Supersymmetric fermions on a graph of six sites and nine bonds

Spinless fermions may not occupy both ends of a bond, and the bonds are 1–2, 2–3, 2–4, 3–4, 3–5, 3–6, 4–5, 4–6, 5–6. Pᵢ projects on the states with all neighbours of i empty, and H = Σᵢ λᵢ²Pᵢ + Σ λᵢλⱼ(Pᵢc†ᵢcⱼPⱼ + h.c.), the second sum over bonds. Find the lowest eigenvalue E₀, and the particle numbers N at which it occurs, for
  (a) λ = (1, 3, 2, 1, 3, 1)
  (b) λ = (1, 1, 1, 1, 1, 1)
  (c) λ = (1, 1, 1, 1, 3, 3)
  (d) λ = (3, 1, 2, 2, 1, 1)

(a) Q = Σ λᵢcᵢPᵢ has Q² = 0 and QQ† + Q†Q = H. So H ≥ 0, and Q pairs every state of positive energy with one of the other parity. Counting configurations by N gives Witten's index 1 − 6 + 6 = 1, so E₀ = 0. With kets listing the occupied sites, created in ascending order, Q|i⟩ = λᵢ|∅⟩ and
  Q|13⟩ = −2|1⟩ + |3⟩; Q|14⟩ = −|1⟩ + |4⟩; Q|15⟩ = −3|1⟩ + |5⟩; Q|16⟩ = −|1⟩ + |6⟩; Q|25⟩ = −3|2⟩ + 3|5⟩; Q|26⟩ = −|2⟩ + 3|6⟩
On N = 1 to 2, Q has the ranks 1, 5, whatever the λ, as rescaling each ket by the product of its λᵢ shows. A sector has as many zero-energy states as configurations, minus the ranks of Q into it and out of it. At N = 2 the number of zero-energy states is 6 − 5 = 1, namely 3|15⟩ − 9|16⟩ − |25⟩ + 3|26⟩. On that state Q gives the coefficients −9 + 9 on |1⟩, 3 − 3 on |2⟩, 3 − 3 on |5⟩, −9 + 9 on |6⟩, and Q† finds no free site. All these sums vanish. So E₀ = 0, and it occurs only at N = 2.

(b) Now
  Q|13⟩ = −|1⟩ + |3⟩; Q|14⟩ = −|1⟩ + |4⟩; Q|15⟩ = −|1⟩ + |5⟩; Q|16⟩ = −|1⟩ + |6⟩; Q|25⟩ = −|2⟩ + |5⟩; Q|26⟩ = −|2⟩ + |6⟩
On N = 1 to 2, Q has the ranks 1, 5. At N = 2 the number of zero-energy states is 6 − 5 = 1, namely |15⟩ − |16⟩ − |25⟩ + |26⟩. On that state Q gives the coefficients −1 + 1 on |1⟩, 1 − 1 on |2⟩, 1 − 1 on |5⟩, −1 + 1 on |6⟩, and Q† finds no free site. All these sums vanish. So E₀ = 0, and it occurs only at N = 2.

(c) Now
  Q|13⟩ = −|1⟩ + |3⟩; Q|14⟩ = −|1⟩ + |4⟩; Q|15⟩ = −3|1⟩ + |5⟩; Q|16⟩ = −3|1⟩ + |6⟩; Q|25⟩ = −3|2⟩ + |5⟩; Q|26⟩ = −3|2⟩ + |6⟩
On N = 1 to 2, Q has the ranks 1, 5. At N = 2 the number of zero-energy states is 6 − 5 = 1, namely |15⟩ − |16⟩ − |25⟩ + |26⟩. On that state Q gives the coefficients −3 + 3 on |1⟩, 3 − 3 on |2⟩, 1 − 1 on |5⟩, −1 + 1 on |6⟩, and Q† finds no free site. All these sums vanish. So E₀ = 0, and it occurs only at N = 2.

(d) Now
  Q|13⟩ = −2|1⟩ + 3|3⟩; Q|14⟩ = −2|1⟩ + 3|4⟩; Q|15⟩ = −|1⟩ + 3|5⟩; Q|16⟩ = −|1⟩ + 3|6⟩; Q|25⟩ = −|2⟩ + |5⟩; Q|26⟩ = −|2⟩ + |6⟩
On N = 1 to 2, Q has the ranks 1, 5. At N = 2 the number of zero-energy states is 6 − 5 = 1, namely |15⟩ − |16⟩ − 3|25⟩ + 3|26⟩. On that state Q gives the coefficients −1 + 1 on |1⟩, 3 − 3 on |2⟩, 3 − 3 on |5⟩, −3 + 3 on |6⟩, and Q† finds no free site. All these sums vanish. So E₀ = 0, and it occurs only at N = 2.